Diffusion coefficient of a lattice gas whose particles have two internal states

Each site of an infinite chain is empty (0) or holds one particle, in state X or Y. Strings of adjacent sites change at these rates, which add where two rules make the same change:
X0 ⇌ 0X: 4 both ways
Y0 ⇌ 0Y: 1 both ways
X ⇌ Y: 1/4 both ways
XY ⇌ YY: 1 both ways
YX ⇌ YY: 1 both ways
In equilibrium the sites are independent, and 0, X, Y have probabilities 1/3, 1/3, 1/3. Particles are conserved, so there is no gap: if nothing else is conserved, hydrodynamics predicts that a wave of small wave number k relaxes at the rate Dk². Bound the Green–Kubo coefficient D.

Bounds are rounded outwards (lower ones down, upper ones up). Percentages come from the printed bounds, and the one after “at least” is rounded down.

The density is 2/3, and the particle number's variance per site is χ = 2/9. By the Varadhan–Spohn formula, Dχ is the infimum of ΣPc(d + δG)². The sum is over the forward moves, of probability P, rate c and particle displacement d, and δG is the change in any weighted count G of local patterns. G = 0 gives Dχ ≤ (1/9)(4) + (1/9) = 5/9, so D ≤ 5/2.

Upper bounds. Let N count a pattern, with * for any site. Scaling one count optimally removes b²/A, where b = ΣPc·d·δG and A = ΣPc·δG². For G = N(XY) − N(YX), the flux Pc splits by (d, δG), apart from (0, 0), as (0, −1): 1/18, (0, 1): 1/18, (1, −2): 1/81, (1, −1): 4/81, (1, 0): 20/81, (1, 1): 16/81, (1, 2): 4/81. The distinct gains from a pattern of up to 3 sites that contains no 0, alone or less its mirror image:
G | b | A | D ≤
N(XY) | 1/9 | 1/3 | 2.334
N(XXY) | 1/27 | 115/972 | 2.448
N(XYY) | 1/27 | 19/108 | 2.465
N(XY) − N(YX) | 2/9 | 49/81 | 2.133
N(XXY) − N(YXX) | 2/27 | 269/1458 | 2.367
N(XYY) − N(YYX) | 2/27 | 389/1458 | 2.408
Together, N(XY) − N(YX), N(X*Y) − N(Y*X) and N(XYY) − N(YYX) have A = [[882,−360,294], [−360,918,150], [294,150,389]]/1458 and b = (2/9, 0, 2/27). The weights −A⁻¹b = (−0.550, −0.254, 0.236) remove b·A⁻¹b, and give D ≤ 2.029.

Lower bounds. Take other reversible rates a, of either sign, on the same moves, such that forward minus backward rates in a window equal h(window less its last site) − h(window less its first). Then ΣPa·δG = 0 for every G, and Cauchy–Schwarz gives Dχ ≥ (ΣPad)²/Σ(Pa²/c).
With each rule padded to 2 sites (an odd extra site goes on the right), take a = 6 for X0→0X (c = 4), 5 for Y0→0Y (c = 1), 1 for XY→YY (c = 5/4), −1 for YX→YY (c = 1), and otherwise 0. Here c counts only the rules as padded. Then h = 6[X] + 5[Y], where brackets test a pattern. So Dχ ≥ (11/9)²/(179/45), and D ≥ 605/358.
With each rule padded to 3 sites (an odd extra site goes on the right), take a = 10 for X00→0X0 (c = 4), 10 for X0X→0XX (c = 4), 10 for X0Y→0XY (c = 4), 7 for Y00→0Y0 (c = 1), 7 for Y0X→0YX (c = 1), 7 for Y0Y→0YY (c = 1), 1 for 0XX→0YX (c = 1/4), 1 for 0XY→0YY (c = 1/4), −1 for XX0→XY0 (c = 1/4), −2 for YX0→YY0 (c = 5/4), −1 for YXX→YYX (c = 5/4), −1 for YXY→YYY (c = 5/4), 1 for XY0→YY0 (c = 1), 1 for XYX→YYX (c = 1), 1 for XYY→YYY (c = 1), and otherwise 0. Here c counts only the rules as padded. Then h = 10[X*] − [XX] − [XY] + 7[Y*] + [YX] + [YY]. So Dχ ≥ (17/9)²/(403/45), and D ≥ 1.792.

Optimizing over all patterns, or all such rates, within a window:
sites | independent choices of a | D ≥ | D ≤ | seconds
2 | 2 | 1.68999 | 2.133 | <0.01
3 | 4 | 1.793 | 2.029 | 0.01
4 | 15 | 1.871 | 1.993 | 0.1
5 | 41 | 1.911 | 1.981 | 0.8
6 | 128 | 1.933 | – | 1

So 1.933 ≤ D ≤ 1.981, a width of 2.4% of the upper bound. The uncorrelated estimate G = 0 is too high by at least 26%. With the same rates at other densities (a on 5 sites, G on 4):
density | bound from G = 0 | D ≥ | D ≤
2/11 | 2.500 | 2.208 | 2.300
2/5 | 2.500 | 2.030 | 2.132
6/7 | 2.500 | 1.858 | 1.922
18/19 | 2.500 | 1.839 | 1.895